Sharing out the kinetic energy in BeH₇¹⁰⁺ as a piece of the square lattice

Nuclei 1–8, of charges 1, 1, 1, 4, 1, 1, 1, 1, are fixed in the xy plane at (0,2), (1,0), (1,1), (1,2), (1,3), (2,1), (2,2) and (3,2), in units of 0.5. An electron in ℝ³, at distances r₁, …, r₈ from them, has H = −½Δ − 1/r₁ − 1/r₂ − 1/r₃ − 4/r₄ − 1/r₅ − 1/r₆ − 1/r₇ − 1/r₈ in atomic units. How well do fragments of fewer than 8 nuclei bound its ground energy E from below?

Bounds are rounded outwards (lower ones down, upper ones up). Gaps, and the percentages of them closed, come from the printed bounds.

The point group C₂v makes the sites within {1,5}, {2,8} and {3,7} equivalent. The distances are
site | to 1 | to 2 | to 3 | to 4 | to 5 | to 6 | to 7 | to 8
1 | 0 | 1.12 | 0.707 | 0.5 | 0.707 | 1.12 | 1 | 1.5
2 | 1.12 | 0 | 0.5 | 1 | 1.5 | 0.707 | 1.12 | 1.41
3 | 0.707 | 0.5 | 0 | 0.5 | 1 | 0.5 | 0.707 | 1.12
4 | 0.5 | 1 | 0.5 | 0 | 0.5 | 0.707 | 0.5 | 1
6 | 1.12 | 0.707 | 0.5 | 0.707 | 1.12 | 0 | 0.5 | 0.707

If H is an average of Hamiltonians with charges on fewer sites, E is at least the average of their ground energies, since H's ground state is a trial state for each of these fragments. If each fragment's weight is shared among its images under C₂v, it's enough to match the total charges 2 on {1,5}, 2 on {2,8}, 2 on {3,7}, 4 on {4} and 1 on {6}. Single atoms do best with charge 11 each and the weights 2/11, 2/11, 2/11, 4/11 and 1/11, which gives E ≥ −60.5. For more sites, a search with linear programs picks weights, and charges in steps of 0.5. Beyond pairs it skips some sets of sites, favouring the most spread out. Pairs are certified in spheroidal coordinates, larger fragments by Birman–Schwinger.

With nearest-neighbour pairs:
−½Δ − 4/r₁ − 7/r₄ (sites 0.5 apart) ≥ −32.84, weight 1/2
−½Δ − 7/r₂ − 4/r₃ (sites 0.5 apart) ≥ −32.84, weight 2/7
−½Δ − 4/r₃ − 7/r₄ (sites 0.5 apart) ≥ −32.84, weight 1/14
−½Δ − 4/r₃ − 7/r₆ (sites 0.5 apart) ≥ −32.84, weight 1/7
The charges add up: (1/2)(4) = 2 on {1,5}; (2/7)(7) = 2 on {2,8}; (2/7)(4) + (1/14)(4) + (1/7)(4) = 2 on {3,7}; (1/2)(7) + (1/14)(7) = 4 on {4}; (1/7)(7) = 1 on {6}. So E ≥ −(1/2)(32.84) − (2/7)(32.84) − (1/14)(32.84) − (1/7)(32.84) ≥ −32.84.

With all pairs:
−½Δ − 5/r₁ − 5.5/r₄ (sites 0.5 apart) ≥ −26.90, weight 19/230
−½Δ − 5.5/r₁ − 5.5/r₇ (sites 1 apart) ≥ −21.15, weight 73/253
−½Δ − 5.5/r₂ − 5.5/r₄ (sites 1 apart) ≥ −21.15, weight 4/11
−½Δ − 5/r₃ − 5.5/r₄ (sites 0.5 apart) ≥ −26.90, weight 19/230
−½Δ − 5.5/r₄ − 5/r₆ (sites 0.707 apart) ≥ −22.99, weight 1/115
−½Δ − 6/r₄ − 5.5/r₆ ≥ −26.50, weight 4/23
The charges add up: (19/230)(5) + (73/253)(5.5) = 2 on {1,5}; (4/11)(5.5) = 2 on {2,8}; (73/253)(5.5) + (19/230)(5) = 2 on {3,7}; (19/230)(5.5) + (4/11)(5.5) + (19/230)(5.5) + (1/115)(5.5) + (4/23)(6) = 4 on {4}; (1/115)(5) + (4/23)(5.5) = 1 on {6}. So E ≥ −(19/230)(26.90) − (73/253)(21.15) − (4/11)(21.15) − (19/230)(26.90) − (1/115)(22.99) − (4/23)(26.50) ≥ −23.05.

With triples:
−½Δ − 3/r₁ − 4/r₄ − 4/r₈ (sites 0.5, 1.5, 1 apart) ≥ −18.26, weight 19/65
−½Δ − 3.5/r₁ − 4/r₄ − 4.5/r₈ ≥ −20.02, weight 2/13
−½Δ − 3.5/r₁ − 4.5/r₄ − 4.5/r₈ ≥ −22.07, weight 4/455
−½Δ − 4.5/r₁ − 4.5/r₅ − 5/r₆ (sites 0.707, 1.12, 1.12 apart) ≥ −22.70, weight 4/65
−½Δ − 0.5/r₂ − 4.5/r₄ − 3.5/r₆ (sites 1, 0.707, 0.707 apart) ≥ −16.14, weight 18/91
−½Δ − 3.5/r₃ − 4.5/r₄ − 3.5/r₇ (sites 0.5, 0.707, 0.5 apart) ≥ −25.18, weight 2/7
The charges add up: (19/65)(3) + (2/13)(3.5) + (4/455)(3.5) + (4/65)(9) = 2 on {1,5}; (19/65)(4) + (2/13)(4.5) + (4/455)(4.5) + (18/91)(0.5) = 2 on {2,8}; (2/7)(7) = 2 on {3,7}; (19/65)(4) + (2/13)(4) + (4/455)(4.5) + (18/91)(4.5) + (2/7)(4.5) = 4 on {4}; (4/65)(5) + (18/91)(3.5) = 1 on {6}. So E ≥ −(19/65)(18.26) − (2/13)(20.02) − (4/455)(22.07) − (4/65)(22.70) − (18/91)(16.14) − (2/7)(25.18) ≥ −20.40.

With quadruples:
−½Δ − 4.5/r₁ − 4.5/r₃ − 4.5/r₅ − 4.5/r₇ (sites 0.707, 0.707, 1, 1, 0.707, 0.707 apart) ≥ −30.92, weight 2/65
−½Δ − 2/r₁ − 4/r₄ − 1/r₆ − 2/r₈ (sites 0.5, 1.12, 1.5, 0.707, 1, 0.707 apart) ≥ −15.41, weight 11/65
−½Δ − 2.5/r₁ − 4/r₄ − 1.5/r₆ − 3/r₈ ≥ −18.18, weight 36/65
−½Δ − 3.5/r₃ − 4.5/r₄ − 3.5/r₇ (sites 0.5, 0.707, 0.5 apart) ≥ −25.18, weight 16/65
The charges add up: (2/65)(9) + (11/65)(2) + (36/65)(2.5) = 2 on {1,5}; (11/65)(2) + (36/65)(3) = 2 on {2,8}; (2/65)(9) + (16/65)(7) = 2 on {3,7}; (11/65)(4) + (36/65)(4) + (16/65)(4.5) = 4 on {4}; (11/65)(1) + (36/65)(1.5) = 1 on {6}. So E ≥ −(2/65)(30.92) − (11/65)(15.41) − (36/65)(18.18) − (16/65)(25.18) ≥ −19.83.

All 8 nuclei together, with 11 Sturmian shells each, give −19.228 ≤ E ≤ −19.150 in 3.0 s. Gaps are measured from −19.150.
fragments | site sets tried | lower | gap/(−E) | previous gap closed | added time
atoms | 5 | −60.5 | 216% | – | –
nearest-neighbour pairs | 4 | −32.84 | 71% | 67% | 0.7 s
all pairs | 16 | −23.05 | 20% | 72% | 1.1 s
triples | 16 | −20.40 | 6.5% | 68% | 32 s
quadruples | 12 | −19.83 | 3.6% | 46% | 30 s

By weight, the chosen pairs are 0.864 apart, against 0.860 over all 28 pairs. Searching again without one pair and its equivalents takes −23.05 to −25.04 for {2,4}, −23.99 for {1,7}, −23.70 for {4,6}, −23.27 for {1,4} and −23.27 for {3,4}. The pair bound lets each fragment choose its own state, with these uncertified moments:
state | ⟨−½Δ⟩ | ⟨1/r⟩ at 1,5 | ⟨1/r⟩ at 2,8 | ⟨1/r⟩ at 3,7 | ⟨1/r⟩ at 4 | ⟨1/r⟩ at 6
{1,4}, charges 5, 5.5 | 14.4 | 3.37 | – | – | 4.44 | –
{1,7}, charges 5.5, 5.5 | 13.6 | 3.16 | – | 3.16 | – | –
{2,4}, charges 5.5, 5.5 | 13.6 | – | 3.16 | – | 3.16 | –
{3,4}, charges 5, 5.5 | 14.4 | – | – | 3.37 | 4.44 | –
{4,6}, charges 5.5, 5 | 13.2 | – | – | – | 4.48 | 2.32
{4,6}, charges 6, 5.5 | 15.8 | – | – | – | 4.97 | 2.27
all 8 | 9.0 | 1.87 | 1.04 | 2.04 | 4.19 | 1.51
On average they pay 14.1 of kinetic energy for 37.2 of attraction, where the real state pays 9.0 for 28.2.